The 2pσ level of LiH³⁺ at R = 2.5 bohr

An electron in ℝ³ has H = −½Δ − 3/r_A − 1/r_B in atomic units, with A and B fixed 2.5 apart. In ξ = (r_A+r_B)/2.5 and η = (r_B−r_A)/2.5, 2pσ has axial angular momentum m = 0, no node in ξ and one node in η. We enclose the 2pσ eigenvalue E.

Bounds are rounded outwards (lower ones down, upper ones up). Gaps and percentages come from the printed numbers, unless stated otherwise.

At R = 0 the level is the 2p state of charge 4, at −2. 1sσ and 2pσ never cross, so at large R they end at −9/2 (n = 1 on A) and −9/8 (n = 2 on A), 2pσ with parabolic numbers n₁ = 0, n₂ = 1.

With E = −(8/25)p², 2r_Ar_B(H−E) splits into
X = −∂(ξ²−1)∂ + p²(ξ²−1) − 10ξ on ξ > 1 and Y = −∂(1−η²)∂ + p²(1−η²) − 5η on |η| < 1.
Let α be X's lowest eigenvalue, and β Y's second. Both grow with p, and they cancel at the p of 2pσ. So any p and λ with α ≥ λ ≥ −β prove E ≥ −(8/25)p², and the reverse inequalities prove the reverse.

For a lower bound take p = 2.42 and λ = −6.4, and put ν = 10/2p = 250/121 and x = 4.84(ξ−1). Expand in Laguerre functions, f = e^(−x/2) Σ cₖLₖ(x). X is the diagonal 9.68(k+1/2) − ν(ν−1) − 10, plus D†D with D = x d/dx + x/2 − 129/121. D†D is a sum of squares that link neighbouring k. Dropping the squares that reach k ≥ 2 can only lower X + 6.4. It leaves a diagonal tail ≥ 18.3 and this form, exact in the proof and rounded here:
−0.9627c₀² + 8.717c₁² + (1.066c₀ + c₁)².
Gaussian elimination, here and below on the exact form, gives the pivots 0.174 (c₀), 3.18 (c₁). Each negative one counts an eigenvalue under λ, and with no negative pivot, α ≥ −6.4.

On series Σ (2l+1)uₗPₗ(η) of Legendre polynomials, Y − 6.4 has the form Σ [(2l+1)(l²+l−11.4)uₗ² + 5(l+1)(uₗ−uₗ₊₁)² + 5.8564(l+1)(l+2)(uₗ−uₗ₊₂)²/(2l+3)]. Dropping the squares that reach l ≥ 5 leaves a tail ≥ 18.6 and this symmetric 5×5 band matrix:
l | diagonal | to l+1 | to l+2 | pivot
0 | −2.496 | −5 | −3.904 | −2.50
1 | −6.172 | −10 | −7.028 | 3.84
2 | 11.94 | −15 | −10.04 | 16.8
3 | 46.23 | −20 | – | 12.0
4 | 107.4 | – | – | 19.4
With one negative pivot, β ≥ 6.4 and E ≥ −(8/25)(2.42)² ≥ −1.875.

For an upper bound keep every square, but set the coefficients with k ≥ 2 or l ≥ 5 to zero, which can only raise α and β. At p = 2.38, λ = −6.45 and ν = 250/119, X + 6.45 gives
−1.103c₀² + 8.417c₁² + (1.101c₀ + c₁)² + (0.1008c₁)²,
which is about −0.64 at (c₀, c₁) = (7, −1), so α < −6.45. Y − 6.45 gives Σ [(2l+1)(l²+l−11.45)uₗ² + 5(l+1)(uₗ−uₗ₊₁)² + 5.6644(l+1)(l+2)(uₗ−uₗ₊₂)²/(2l+3)]:
l | diagonal | to l+1 | to l+2 | pivot
0 | −2.674 | −5 | −3.776 | −2.67
1 | −6.553 | −10 | −6.797 | 2.80
2 | 11.24 | −15 | −9.710 | 13.5
3 | 58.23 | −20 | – | 5.37
4 | 147.1 | – | – | −100
With 2 negative pivots, β < 6.45 and E < −1.812.

Keeping N Laguerre and L Legendre terms, and tuning p, gives these bounds on E. The spreads are the distances between the two bounds on α, and on β, at the true p.
N | L | α spread | β spread | lower | upper | gap/(−E) | time
0 | 0 | – | – | −13.2 | none | – | 6 ms
2 | 3 | 0.0001 | 1 | −2.22 | −1.74 | 26% | 9 ms
2 | 5 | 0.0001 | 0.1 | −1.854 | −1.822 | 1.8% | 10 ms
2 | 7 | 0.0001 | 0.0006 | −1.82460 | −1.82441 | 0.010% | 7 ms
3 | 9 | 8×10⁻⁷ | 7×10⁻⁷ | −1.82442823 | −1.82442785 | 2.1×10⁻⁵% | 10 ms
4 | 11 | 2×10⁻⁸ | 3×10⁻¹⁰ | −1.8244279086 | −1.8244279044 | 2.3×10⁻⁷% | 10 ms
The first row, with no squares, solves 2p + 5/p − 25/p² = 13. With long cuts but one whole group of squares omitted, the bound is −5.29 without 5(1−η) (190% too low), −4.71 without p²(1−η²) (158% too low) and −2.05 without D†D (12% too low).

Uncertified, the eigenfunctions of X and Y for 2pσ have ⟨ξ⟩ = 1.263, ⟨ξ²⟩ = 1.660, ⟨η⟩ = −0.231 and ⟨η²⟩ = 0.366. So ⟨1/r_A⟩ = (4/5)(1.263 − 0.231)/(1.660 − 0.366) = 0.638, ⟨1/r_B⟩ = (4/5)(1.263 + 0.231)/(1.660 − 0.366) = 0.924. Their unrounded values give ⟨−½Δ⟩ = 1.01 and, by the virial theorem, dE/dR = 0.33.

Stretching LiH³⁺ in 2pσ, cuts that reach a gap of 0.01% before rounding give:
R | p | N | L | E
1.2 | 1.3 | 3 | 6 | [−2.2794, −2.2792]
2.5 | 2.4 | 2 | 7 | [−1.8246, −1.8244]
4 | 3.4 | 3 | 9 | [−1.4802, −1.4801]
6 | 4.9 | 2 | 11 | [−1.3253, −1.3251]
10 | 7.9 | 2 | 13 | [−1.2360, −1.2358]
20 | 15 | 2 | 18 | [−1.1777, −1.1775]
At R = 1.2 the level is below both its limits, so neither −2 nor −9/8 bounds it from below.